Two-sided bounds for a Dirac particle in the Deutsch potential

In the continuum in three dimensions (ħ = c = 1, unit mass), the radial Dirac equations are G′ + κG/r = (1 + E − V)F and F′ − κF/r = (1 − E + V)G, with V = −0.9(1 − e^(−r))/r. Bound the lowest level above −1 for κ = −1 (1s1/2), κ = −2 (2p3/2) and κ = 1 (2p1/2). Errors are relative to the binding energy 1 − E.

Bounds are rounded outwards (lower ones down, upper ones up). Errors come from the printed numbers.

Eliminating F shows that Q = ∫[(G′ + κG/r)²/(1 + E − V) + (1 − E + V)G²] dr vanishes on an eigenfunction. Its denominator is positive for E > −1, as V ≤ 0. Completing the square with any guess y(r) for −F/G gives Q ≥ ∫(1 + y²)(L − E)G² dr, where L = V + (1 − y² + y′ − 2κy/r)/(1 + y²). So E ≥ inf L. Since Q falls as E rises, any G with Q < 0 at a trial energy under 1 puts a level below it (Talman's minimax). Averages are taken in G². From a simple start, and with coefficients from convex optimization, each step adds the term that does best and can be rounded and proved in interval arithmetic, with near ties going to the shorter formula. A few of the others, picked by rank, are compared with it, using unrounded and uncertified optima. The tables give L at a few radii, the lower bound's error, and the time to round and prove it. Errors are measured from the middle of a validated node count's interval.

Take κ = −1 (1s1/2). As V ≥ −0.9/r, E ≥ √(1 − 0.9²) ≥ 0.435 (154%).
1. With y = 0.26, L = V + (0.9324 + 0.52/r)/1.0676 ≥ 0.726, tightest at r ≈ 1.8.
2. Adding e^(−0.5r) removes 92% of the error. That gain would be 99% as large with r/√(4 + r²) and 54% with 1/(0.5 + r). With y = 0.326 − 0.27e^(−0.5r), y′ + 2y/r = 0.652/r + 0.135(r − 4)e^(−0.5r)/r and L ≥ 0.7733, tightest at r ≈ 1.3 and 5.7.
3. Adding r/√(1 + r²) removes 87% of the error. That gain would be 93% as large with r e^(−r) and 42% with r/(10 + r). With y = 0.25 − 0.2444e^(−0.5r) + 0.06966r/√(1 + r²), y′ + 2y/r = 0.5/r + 0.1222(r − 4)e^(−0.5r)/r + 0.06966(3 + 2r²)/(1 + r²)^(3/2) and L ≥ 0.77703, tightest at r ≈ 1.6 and 4.6.
4. Adding r/√(4 + r²) removes 40% of the error. That gain would be 94% as large with r/(1 + r²) and 11% with r/(0.25 + r²). With y = 0.224 − 0.214e^(−0.5r) + 0.055r/√(1 + r²) + 0.03926r/√(4 + r²), y′ + 2y/r = 0.448/r + 0.107(r − 4)e^(−0.5r)/r + 0.055(3 + 2r²)/(1 + r²)^(3/2) + 0.07852(6 + r²)/(4 + r²)^(3/2) and L ≥ 0.77726, tightest at r ≈ 1.5 and 3.8.
A node count gives 0.7776076 < E < 0.7776077.
step | L(0.5) | L(1.4) | L(2.6) | L(4.3) | L(7) | error | time
1 | 1.139 | 0.737 | 0.740 | 0.780 | 0.814 | 23% | 10 ms
2 | 0.8259 | 0.7737 | 0.7769 | 0.7744 | 0.7742 | 1.9% | 90 ms
3 | 0.77951 | 0.77711 | 0.77770 | 0.77707 | 0.77925 | 0.26% | 0.2 s
4 | 0.77740 | 0.77728 | 0.77742 | 0.77736 | 0.78068 | 0.16% | 0.4 s
G = r e^(−0.5r) has ⟨V⟩ = −27/80 ≈ −0.337500 and ⟨0.5²/(1.7811 − V)⟩ ≈ 0.118538, whose sum is below −0.2189, so E ≤ 0.7811 (1.6%). G = r e^(−0.607√(r² + 2.25)) has ⟨V⟩ ≈ −0.34464275 and ⟨(0.607r/√(2.25 + r²))²/(1.777635 − V)⟩ ≈ 0.12227677, whose sum is below −0.222365, so E ≤ 0.777635 (0.012%). The Schrödinger equation gives about 0.78159, rest mass included, which these bounds exclude even without the node count.

Take κ = −2 (2p3/2). As V ≥ −0.9/r, E ≥ √(1 − (0.9/2)²) ≥ 0.8930 (11%).
1. With y = 0.22, L = V + (0.9516 + 0.88/r)/1.0484 ≥ 0.8964, tightest at r ≈ 4.4.
2. Adding e^(−0.5r) removes 91% of the error. That gain would be 97% as large with r/√(4 + r²). With y = 0.218 − 0.145e^(−0.5r), y′ + 4y/r = 0.872/r + 0.0725(r − 8)e^(−0.5r)/r and L ≥ 0.90306, tightest at r ≈ 2.6 and 7.6.
3. Adding r/√(4 + r²) removes 80% of the error. That gain would be 84% as large with r e^(−2r). With y = 0.098 − 0.0688e^(−0.5r) + 0.12066r/√(4 + r²), y′ + 4y/r = 0.392/r + 0.0344(r − 8)e^(−0.5r)/r + 0.48264(5 + r²)/(4 + r²)^(3/2) and L ≥ 0.90362, tightest at r ≈ 2.9 and 5.9.
A node count gives 0.90375890 < E < 0.90375891.
step | L(2) | L(3.3) | L(5.5) | L(8.5) | L(10) | error | time
1 | 0.9383 | 0.8994 | 0.8973 | 0.9006 | 0.9016 | 7.6% | 20 ms
2 | 0.90470 | 0.90342 | 0.90344 | 0.90312 | 0.90341 | 0.73% | 0.1 s
3 | 0.90366 | 0.90364 | 0.90363 | 0.90384 | 0.90412 | 0.14% | 0.2 s
G = r² e^(−0.42r) has ⟨V⟩ ≈ −0.1807907 and ⟨0.42²/(1.90396 − V)⟩ ≈ 0.0847462, whose sum is below −0.09604, so E ≤ 0.90396 (0.21%). G = r² e^(−0.436√(r² + 1.44)) has ⟨V⟩ ≈ −0.181529275 and ⟨(0.436r/√(1.44 + r²))²/(1.9037646 − V)⟩ ≈ 0.085293870, whose sum is below −0.0962354, so E ≤ 0.9037646 (0.0059%).

Take κ = 1 (2p1/2).
1. With y = −1.08/r + 0.16, y′ − 2y/r = 3.24/r² − 0.32/r and L ≥ 0.876, tightest at r ≈ 0 and 3.8.
2. Adding r/(0.5 + r) removes 98% of the error. That gain would be 98% as large with 1/(0.2 + r). With y = −0.74/r − 1.424 + 1.6585r/(0.5 + r), y′ − 2y/r = 2.22/r² + 2.848/r − 3.317(1 + 4r)/(1 + 2r)² and L ≥ 0.89526, tightest at r ≈ 4.0 and 19.
3. Adding r e^(−2r) removes 72% of the error. That gain would be 63% as large with e^(−5r). With y = −0.86/r − 1.15 + 1.38297r/(0.5 + r) + 0.129r e^(−2r), y′ − 2y/r = 2.58/r² + 2.3/r − 2.76594(1 + 4r)/(1 + 2r)² − 0.129(1 + 2r)e^(−2r) and L ≥ 0.89558, tightest at r ≈ 3.0 and 10.
A node count gives 0.8957014 < E < 0.8957015.
step | L(1) | L(2.9) | L(4.9) | L(7.8) | L(10) | error | time
1 | 1.096 | 0.883 | 0.880 | 0.896 | 0.905 | 19% | 0.1 s
2 | 0.89574 | 0.89570 | 0.89535 | 0.89551 | 0.89543 | 0.42% | 0.2 s
3 | 0.89649 | 0.89559 | 0.89562 | 0.89561 | 0.89559 | 0.12% | 0.3 s
G = r² e^(−0.46r) has ⟨V⟩ ≈ −0.19608769 and ⟨(3/r − 0.46)²/(1.895794 − V)⟩ ≈ 0.09188137, whose sum is below −0.104206, so E ≤ 0.895794 (0.089%). G = r² e^(−0.473√(r² + 1)) has ⟨V⟩ ≈ −0.19619025 and ⟨(3/r − 0.473r/√(1 + r²))²/(1.895713 − V)⟩ ≈ 0.09190256, whose sum is below −0.104287, so E ≤ 0.895713 (0.011%).

Without the node counts, the best bounds above put E(−2) − E(−1) between 0.12598 and 0.12651, and E(1) − E(−2) between −0.00819 and −0.00790, which fixes the sign of this spin–orbit splitting.